15 + 1 unequal charges on the sphere S² with the logarithmic repulsion −ln r

16 classical particles lie on the unit sphere in ℝ³: 15 of kind A with charge q = 1 and 1 of kind B with charge q = 10. A pair at chord distance r has the energy qq′ times −ln r. Enclose the lowest total energy E₀.

Bounds are rounded outwards (lower ones down, upper ones up). Unless stated otherwise, gaps come from the printed bounds.

With t = x·y = 1 − r²/2, two unit charges have f(t) = −½ ln(2 − 2t). The zonal polynomials of S² are P₁ = t, P₂ = (3t² − 1)/2, P₃ = (5t³ − 3t)/2, P₄ = (35t⁴ − 30t² + 3)/8, … By the addition theorem, Σ_ij z_i z_j P_k(t_ij) ≥ 0 for any weights z.

First take z = q. Then any h = Σ c_k P_k ≤ f with c₁, c₂, … ≥ 0 gives E₀ ≥ [625c₀ − 115h(1)]/2, as Σq = 25 and Σq² = 115. That is the Delsarte–Yudin problem for M = 125/23 ≈ 5.435 equal particles. If their low multipoles vanished, a particle's partners would have Σ t^j = M⟨t^j⟩ − 1, with the uniform average ⟨t^j⟩, that is −1, 0.8116, −1, … The best h of degree m touches f at the nodes t of their Gauss or Radau rule, with weights w, and proves 57.5 Σ w f. The table uses the unrounded t and w.
m | t (w) | f(t) | lower bound
1 | −0.225 (4.43) | −0.4482 | −114.4
2 | −1 (0.8), −0.055 (3.63) | −0.6931, −0.3733 | −110.0

A single h touches f at the same t for all pairs, whatever their charges. Instead give pairs of the kinds a and b their own h_ab = c_ab + Σ G_k[a, b] P_k ≤ f. If the matrices G_k are positive semidefinite, each multipole term T_k = ½ Σ_ij q_i q_j G_k[a_i, a_j] P_k(t_ij) is nonnegative, and E is a constant plus Σ_pairs qq′(f − h_ab) + Σ T_k. A certificate of degree 4, checked in interval arithmetic, is
h_AA = −0.23057 + 0.6642 P₁ + 0.2807 P₂ + 0.1316 P₃ + 0.0525 P₄
h_AB = −0.32464 + 0.4251 P₁ + 0.0426 P₂ − 0.0244 P₃ − 0.011 P₄
The lone B has no pair of its own, and G_k[B, B] = 0.2721, 0.0065, 0.0046, 0.0024. The G_k pass an exact positivity test, with determinants 1.9×10⁻⁵, 9.8×10⁻⁶, 1.0×10⁻⁵, 5.0×10⁻⁶. The constant is qq′c_ab for each pair, less ½q² Σ_k G_k[a, a] for each particle:
E₀ ≥ 105 × (−0.23057) + 150 × (−0.32464) − 7.5 × 1.129 − 50 × 0.2856 = −95.65335.

Semidefinite programs give the best certificates. The middle columns are the dual optimum's nearest shell with at least 0.05 partners, as t (partners), and are uncertified.
degree | A around A | A around B | lower bound | seconds
1 | 0.115 (14) | −0.417 (15) | −108.2 | 0.06
2 | 0.402 (11.53) | −0.459 (15) | −100.91 | 0.09
4 | 0.649 (6.55) | −0.239 (10.56) | −95.636 | 0.2
5 | 0.694 (5.35) | −0.181 (9.41) | −95.056 | 0.2
6 | 0.719 (4.68) | −0.158 (8.71) | −94.8387 | 0.2
10 | 0.723 (4.53) | −0.138 (8.25) | −94.7964 | 0.4
18 | 0.725 (4.46) | −0.138 (8.25) | −94.7908 | 0.7

The best of 800 numerical descents (point group C2v) has its nearest pairs in these ranges (up to four in a row).
pairs | t (partners) | energy of all such pairs
A around A | 0.77 to 0.65 (4.27), 0.51 (0.53), 0.35 (0.53), 0.27 to 0.24 (0.8) | −18.5142
A around B | −0.12 to −0.13 (8), −0.69 to −0.71 (6), −1 (1) | −76.2352
So −94.7908 ≤ E₀ ≤ −94.7494. Relative to the correlation energy (the 45.50 saved over random positions), the gap is 34% with a single h of degree 2, and with matrices 30% at degree 1, 14% at 2, 1.9% at 4, 0.67% at 5, 0.20% at 6, 0.10% at 10 and 0.091% at 18.

From unrounded values, the last gap comes from f − h on AA pairs (52%), T₁₁ (18%), T₇ (10%), T₁₃ (4%) and other terms, each no larger (16% in all). In the degree-18 certificate, the top eigenvectors of G₁, G₂, …, times the charges, weight a B 6.25, 1.35, −1.55, −1.25, 0.76, 1.58 times as much as an A, against the charge ratio 10.